Order of two Bloch levels at Γ in a tetragonal lattice with space group P4₂/nmc

A particle in the infinite continuum has H = −∇² + V, with

V = −0.8 C₁ + 0.8 C₂ − 0.4 C₃
C₁ = sin x sin z − sin y sin z
C₂ = sin x sin y
C₃ = sin x sin 2z + sin y sin 2z

The coordinates are the phases bᵢ·r of the cell's reciprocal basis, so ∇² = ∂x² + ∂y² + 0.75∂z², with energies in units of ħ²b₁²/2m. Reciprocal vectors G = (h, j, l) have integer entries, and |G|² = h² + j² + 0.75l².

At Bloch vector k = (0, 0, 0), sector A is even under (x, y, z) → (−x + π, y, z), and odd under (−y + π, −x + π, z + π) and (x + π, y + π, −z). Sector B is even under (x, −y + π, z) and (x + π, y + π, −z), and odd under (−y + π, −x + π, z + π). Bound their lowest levels, E_A and E_B, and Δ = E_B − E_A.

Bounds are rounded outwards (lower ones down, upper ones up). Percentages, and bounds on Δ for this V, come from the printed numbers.

Term by term V ≥ −(0.8×2 + 0.8×1 + 0.4×2) = −3.2, and subdividing the cell proves V ≥ v = −2.41.

Sector A has symmetrized waves of kinetic energy 0.75, 1, 1.75, …, of which nine are needed.

function | kinetic energy t | mean square
f₁ = sin z | 0.75 | 1/2
f₂ = sin x − sin y | 1 | 1
f₃ = sin x cos z + sin y cos z | 1.75 | 1/2
f₄ = sin x sin y sin z | 2.75 | 1/8
f₅ = sin x cos 2z − sin y cos 2z | 4 | 1/2
f₆ = cos 2x sin z + cos 2y sin z | 4.75 | 1/2
f₇ = cos 2x sin y − sin x cos 2y | 5 | 1/2
f₈ = cos 2x sin 2z − cos 2y sin 2z | 7 | 1/2
f₉ = sin x cos 3z + sin y cos 3z | 7.75 | 1/2

C₁f₁ = (1/2) f₂ − (1/2) f₅
C₂f₁ = f₄
C₃f₁ = (1/2) f₃ − (1/2) f₉
Vf₁ = −0.4 f₂ − 0.2 f₃ + 0.8 f₄ + 0.4 f₅ + 0.2 f₉
C₁f₂ = f₁ − 2 f₄ − (1/2) f₆
C₂f₂ = −(1/2) f₂ − (1/2) f₇
C₃f₂ = −(1/2) f₈
Vf₂ = −0.8 f₁ − 0.4 f₂ + 1.6 f₄ + 0.4 f₆ − 0.4 f₇ + 0.2 f₈

So f₁ has energy θ = 0.75, and squared couplings (after normalization) w₂ = 0.4²×2 = 0.32, w₃ = 0.2² = 0.04, w₄ = 0.8²/4 = 0.16, w₅ = 0.4² = 0.16 and w₉ = 0.2² = 0.04. Orthogonal to f₁ and f₂, H ≥ t + v ≥ 1.75 − 2.41 = −0.66. So E = −0.73 is a lower bound if the Schur complement of H − E on f₁ and f₂ is nonnegative. Each other function lowers that by at most the product of its couplings over t + v − E, which leaves 1/2 × [[a, b], [b, c]], with
a = 1.48 − 0.04/0.07 − 0.16/1.07 − 0.16/2.32 − 0.04/6.07 ≥ 0.683
c = 2.66 − 0.64/1.07 − 0.16/3.07 − 0.16/3.32 − 0.04/5.32 ≥ 1.954
|b| = |−0.8 − 0.32/1.07| ≤ 1.1
As a > 0 and ac ≥ b², E_A ≥ −0.73. From above, f₁ + u f₂ has energy (0.75 − 1.6 u + 1.2 u²)/(1 + 2 u²), and u = 0.81 gives E_A ≤ 0.11.

Sector B starts at t = 0.75, 1.75, 2.75, …, of which ten are needed.

function | t | mean square
g₁ = cos z | 0.75 | 1/2
g₂ = sin x sin z + sin y sin z | 1.75 | 1/2
g₃ = sin x sin y cos z | 2.75 | 1/8
g₄ = sin x sin 2z − sin y sin 2z | 4 | 1/2
g₅ = cos 2x cos z + cos 2y cos z | 4.75 | 1/2
g₆ = cos 2x sin y sin z + sin x cos 2y sin z | 5.75 | 1/4
g₇ = sin x sin 3z + sin y sin 3z | 7.75 | 1/2
g₈ = cos 2x sin y sin 2z − sin x cos 2y sin 2z | 8 | 1/4
g₉ = cos 2x cos 2y cos z | 8.75 | 1/8
g₁₀ = cos 2x sin y sin 3z + sin x cos 2y sin 3z | 11.75 | 1/4

C₁g₁ = (1/2) g₄
C₂g₁ = g₃
C₃g₁ = (1/2) g₂ + (1/2) g₇
Vg₁ = −0.2 g₂ + 0.8 g₃ − 0.4 g₄ − 0.2 g₇
C₁g₃ = −(1/4) g₄ − (1/4) g₈
C₂g₃ = (1/4) g₁ − (1/4) g₅ + (1/4) g₉
C₃g₃ = (1/4) g₂ − (1/4) g₆ + (1/4) g₇ − (1/4) g₁₀
Vg₃ = 0.2 g₁ − 0.1 g₂ + 0.2 g₄ − 0.2 g₅ + 0.1 g₆ − 0.1 g₇ + 0.2 g₈ + 0.2 g₉ + 0.1 g₁₀

Here θ = 0.75, and w₂ = 0.2² = 0.04, w₃ = 0.8²/4 = 0.16, w₄ = 0.4² = 0.16 and w₇ = 0.2² = 0.04. Keeping g₁ and g₃, with E = −0.7 below 1.75 − 2.41:
a = 1.45 − 0.04/0.04 − 0.16/2.29 − 0.04/6.04 ≥ 0.373
c = 0.8625 − 0.01/0.04 − 0.04/2.29 − 0.04/3.04 − 0.005/4.04 − 0.01/6.04 − 0.02/6.29 − 0.01/7.04 − 0.005/10.04 ≥ 0.573
|b| = |0.2 − 0.02/0.04 + 0.08/2.29 − 0.02/6.04| ≤ 0.269
As a > 0 and ac ≥ b², E_B ≥ −0.7. From above, g₁ + u g₃ has energy (0.75 + 0.4 u + 0.6875 u²)/(1 + 0.25 u²), and u = −0.39 gives E_B ≤ 0.68.

So far −0.81 ≤ Δ ≤ 1.41, which leaves the order open. Now let P project on a sector's n functions of least kinetic energy, listed above or not. Ritz's upper bound ignores the rest. Schur's lower bound keeps the couplings to them, but lowers V to −2.41 among them. Aronszajn's lowers W = V + 2.41 ≥ 0 to WP(PWP)⁻¹PW, and also bounds the second level, which Temple's inequality needs.

sector | n | Ritz (upper) | Schur | Aronszajn | Temple | (upper − best lower)/splitting | time
A | 1 | 0.75 | −1.57 | −1.43 | no bound | 301% | 5 ms
A | 3 | 0.10 | −0.52 | −0.40 | −0.75 | 69% | 4 ms
A | 7 | −0.1452 | −0.1536 | −0.1532 | −0.1807 | 1.1% | 5 ms
A | 16 | −0.15098 | −0.15156 | −0.15153 | −0.15495 | 0.076% | 5 ms
A | 36 | −0.15144665 | −0.15144768 | −0.15144766 | −0.15146132 | 0.00014% | 7 ms
B | 1 | 0.75 | −0.70 | −0.68 | no bound | 198% | 4 ms
B | 3 | 0.66 | 0.44 | 0.47 | 0.34 | 26% | 5 ms
B | 7 | 0.5790 | 0.5686 | 0.5689 | 0.5440 | 1.4% | 5 ms
B | 17 | 0.57215 | 0.57198 | 0.57198 | 0.57103 | 0.023% | 5 ms
B | 38 | 0.5720168 | 0.5720152 | 0.5720152 | 0.5719975 | 0.00022% | 6 ms

Hence 0.72346185 ≤ Δ ≤ 0.72346446, and A is lower. Among all the levels at this k (uncertified), E_A is band 2 and E_B is band 3.

First-order perturbation theory gives Δ = 0, missing the splitting. Second order gives 0.75 − 0.32/0.25 − 0.04/1 − 0.16/2 − 0.16/3.25 − 0.04/7 ≈ −0.70495 for A, which is provably too low, by about 77% of |Δ|. For B it gives 0.75 − 0.04/1 − 0.16/2 − 0.16/3.25 − 0.04/7 ≈ 0.57505, which is provably too high, by about 0.42% of |Δ|.

With λV in place of V, the two unrounded second-order sums predict Δ ≈ 1.28 λ².

λ | predicted | certified Δ
−1 | 1.28 | [0.217, 0.218]
0.25 | 0.0800 | [0.0914, 0.0915]
0.5 | 0.320 | [0.285, 0.286]
1 | 1.28 | [0.723, 0.724]
2 | 5.12 | [1.52, 1.53]
4 | 20.5 | [2.59, 2.60]